Lowest energy at 10 flux quanta per cell in a hexagonal lattice with plane group p3

A spinless charge in the infinite plane has H = (−i∇ − A)² + V, with

V = −0.3 C₁ − 0.2 C₂
C₁ = cos(2x − y) + cos(x − 2y) + cos(x + y)
C₂ = sin(3x − y) − sin(2x − 3y) − sin(x + 2y)

The coordinates are the phases bᵢ·r of the cell's reciprocal basis, so ∇² = ∂x² + ∂x∂y + ∂y², with energies in units of ħ²b₁²/2m. Reciprocal vectors G = (h, j) have integer entries, and |G|² = h² + hj + j². Lengths are in units of 1/b₁. The field B = curl A is uniform, and B times the cell's area is 2π × 10. Bound the bottom E₀ of the spectrum.

Bounds are rounded outwards (lower ones down, upper ones up) unless marked ≈, and the factors exp(−X/2) and √(1 − exp(−X)) below are rounded up. Percentages come from the printed numbers.

The cell's area is 4π²/√0.75, so B ≈ 1.3783222, and without V the Landau levels are (2n + 1)B. Term by term V ≥ −(0.3×3 + 0.2×3) = −1.5, and subdividing the cell proves V ≥ v = −1.42. Hence E₀ ≥ B + v ≥ −0.042. By the diamagnetic inequality, E₀ is also at least its value with no field, which plane waves put above −0.059. To mix the two, let K = (−i∇ − A)² ≥ B and write H = 0.7K + (0.3K + V). The bracket is at least the bottom of −0.3∇² + V, which plane waves put above −0.281. So E₀ ≥ 0.7B − 0.281 ≥ 0.683, better than either.

Let P project on the lowest Landau level. It turns a wave exp(iG·r) into exp(−X/2) times a unitary, with X = |G|²/2B. These are the waves of V and V²:

wave | G² | sum of coefficients' sizes ≤ | X | exp(−X/2) ≤
C₁ | 3 | 3 | 1.088 | 0.581
C₂ | 7 | 3 | 2.54 | 0.281
C₃ = sin x − sin y − sin(x − y) | 1 | 3 | 0.363 | 0.835
C₄ = sin 2x − sin 2y − sin(2x − 2y) | 4 | 3 | 1.45 | 0.485
C₅ = cos(3x − y) + cos(2x − 3y) + cos(x + 2y) | 7 | 3 | 2.54 | 0.281
C₆ = sin(3x − 2y) − sin(2x + y) − sin(x − 3y) | 7 | 3 | 2.54 | 0.281
C₇ = cos 3x + cos 3y + cos(3x − 3y) | 9 | 3 | 3.26 | 0.196
C₈ = cos(4x − 2y) + cos(2x − 4y) + cos(2x + 2y) | 12 | 3 | 4.35 | 0.114
C₉ = sin(4x − 3y) − sin(3x + y) − sin(x − 4y) | 13 | 3 | 4.72 | 0.095
C₁₀ = sin 4x − sin 4y − sin(4x − 4y) | 16 | 3 | 5.804 | 0.055
C₁₁ = sin(5x − 2y) − sin(3x − 5y) − sin(2x + 3y) | 19 | 3 | 6.89 | 0.032
C₁₂ = cos(5x − 4y) + cos(4x + y) + cos(x − 5y) | 21 | 3 | 7.62 | 0.023
C₁₃ = cos(6x − 2y) + cos(4x − 6y) + cos(2x + 4y) | 28 | 3 | 10.2 | 0.007

So ‖PVP‖ ≤ 0.9×0.581 + 0.6×0.281 = 0.6915. Each wave leaks out of the level with amplitude √(1 − exp(−X)), so the squared coupling to higher levels is at most (0.9×0.815 + 0.6×0.96)² ≤ 1.715. It's also at most ‖PV²P‖, and
V² = 0.195 + 0.09 C₁ + 0.06 C₃ − 0.06 C₄ − 0.04 C₅ − 0.06 C₆ + 0.09 C₇ + 0.045 C₈ + 0.06 C₉ + 0.06 C₁₀ + 0.06 C₁₁ + 0.04 C₁₂ − 0.02 C₁₃
makes that at most 0.195 + 0.27×0.581 + 0.18×0.835 + 0.18×0.485 + 0.12×0.281 + 0.18×0.281 + 0.27×0.196 + 0.135×0.114 + 0.18×0.095 + 0.18×0.055 + 0.18×0.032 + 0.12×0.023 + 0.06×0.007 ≤ 0.779. The two blocks of H are at least B − 0.6915 ≥ 0.6868 and 3B + v ≥ 2.7149. The 2×2 matrix with that diagonal and squared coupling 0.779 gives E₀ ≥ 0.356, which is no improvement. From above, the level's Gaussian state damps each wave by exp(−X). Centred at (2/3, 4/3)π, where C₁ ≈ 3.00 and C₂ ≈ 2.60, it gives E₀ ≤ 1.035.

The unitaries for (1, 0) and (0, 1) commute up to exp(±2πi × 1/10), so they reduce to 10×10 clock and shift matrices, times phases exp(iθ₁) and exp(iθ₂). Now let P keep N levels. At each θ, Ritz's method gives an upper bound. Any E < (2N + 1)B + v is a lower one if no eigenvalue falls below it on subtracting [PV²P − (PVP)²]/[(2N + 1)B + v − E] (Schur). The best state's energy is stationary in θ, so a grid of half-spacing δ misses it by at most ½Σ|V(G)|(|h| + |j|)²δ² ≈ 8.30δ², an allowance that the lower bounds include.

N | (2N + 1)B + v | E₀ ≥ | E₀ ≤ | width/(B − E₀) | allowance for θ | time
1 | 2.71 | 0.846 | 1.020 | 40% | 0.0025 | 0.1 s
2 | 5.47 | 0.928 | 0.969 | 9.4% | 0.00028 | 2.0 s
4 | 10.98 | 0.9405 | 0.9436 | 0.71% | 3.1×10⁻⁵ | 6.6 s
8 | 22.01 | 0.941139 | 0.941199 | 0.014% | 3.1×10⁻⁵ | 26 s
14 | 38.55 | 0.941142 | 0.941174 | 0.0073% | 3.1×10⁻⁵ | 65 s

So 0.941142 ≤ E₀ ≤ 0.941174, and the lattice lowers the energy by between 0.437148 and 0.437181. The lowest level's upper bound alone finds 82% of the proved 0.437148. At other fields:

flux quanta | B | E₀ | B − E₀
0 | 0 | [−0.059, −0.058] | [0.058, 0.059]
5 | 0.6892 | [0.446, 0.448] | [0.241, 0.244]
10 | 1.3783222 | [0.941142, 0.941174] | [0.437148, 0.437181]
20 | 2.7566 | [2.044, 2.046] | [0.710, 0.713]